Six spin-polarized electrons in a two-dimensional parabolic dot

N = 6 spin-polarized electrons have H = Σ½(pᵢ² + rᵢ²) + ΣV(rᵢⱼ) on ℝ², in oscillator units, with V = 0.25/r for each of 15 pair distances r. The ratio of the oscillator length to the effective Bohr radius is thus 0.25. E is the ground-state energy.

Bounds are rounded outwards (lower ones down, upper ones up), and the constants in the tangent bound in the safe direction. Gaps come from the printed numbers.

Filling shells gives 1 × 1 + 2 × 2 + 3 × 3 = 14 for V = 0, of which 13 is internal. Keeping fractions x of the internal kinetic energy and y of the trap leaves 13√(xy).

Tangent: convexity in r² gives 1/r ≥ 3/(2 × 2.35) − r²/(2 × 2.35³). Over 15 pairs that uses 6 × 0.25/2.35³ ≤ 0.11559 of the trap, so E ≥ 1 + 13√0.88441 + 5.625/2.35, at least 15.61.

Pairs: give them 0.02 of the kinetic energy and 0.14 of the trap, as 0.04p²/6 + 0.14r²/12 + 0.25/r each. Its levels are certified to be at least 0.1867 in odd states. So E ≥ 1 + 13√(0.98 × 0.86) + 15 × 0.1867 ≥ 15.73. Giving them everything, as Hall and Post do, yields 13.26.

Onsager: centre a countercharge 6 on the centre of mass, ρ = 0, with surface density ∝ √(3.35² − ρ²). In the plane its potential is at least 4.5π(1 − ρ²/22.445)/3.35, and its self-energy is 10.8π/3.35. Spreading each electron on a sphere of radius 3.35/√18 costs at most √18/3.35. As field energy is positive, ΣV + 0.09401 × ½Σρᵢ² ≥ 0.25 × (15.192 − 7.599) up to rounding, so E ≥ 1 + 13√0.90599 + 1.898, at least 15.27.

From above, take the closed-shell determinant at internal frequency Ω. By relative quanta q, with 1/r in units of √(πΩ/2):
q | pairs | ⟨1/r⟩ | product
1 | 21/2 | 1/2 | 5.250
3 | 9/2 | 3/8 | 1.688
The sum is 6.938, so the energy is 1 + 6.5(Ω + 1/Ω) + 2.174√Ω, and Ω = 0.92 gives E ≤ 16.14.

Relative to the shift 16.14 − 14, the gaps are 25% for the tangent, 19% for pairs and 41% for Onsager, so 15.73 ≤ E ≤ 16.14.

For other N:
N | free | tangent point | tangent bound | radius | Onsager | Ω | upper
3 | 5 | 2.05 | 5.37 | 3.4 | 5.18 | 0.94 | 5.47
5 | 11 | 2.3 | 12.10 | 3.4 | 11.79 | 0.93 | 12.45
7 | 18 | 2.45 | 20.17 | 3.45 | 19.81 | 0.92 | 20.91
12 | 40 | 2.75 | 46.07 | 3.7 | 46.06 | 0.9 | 48.42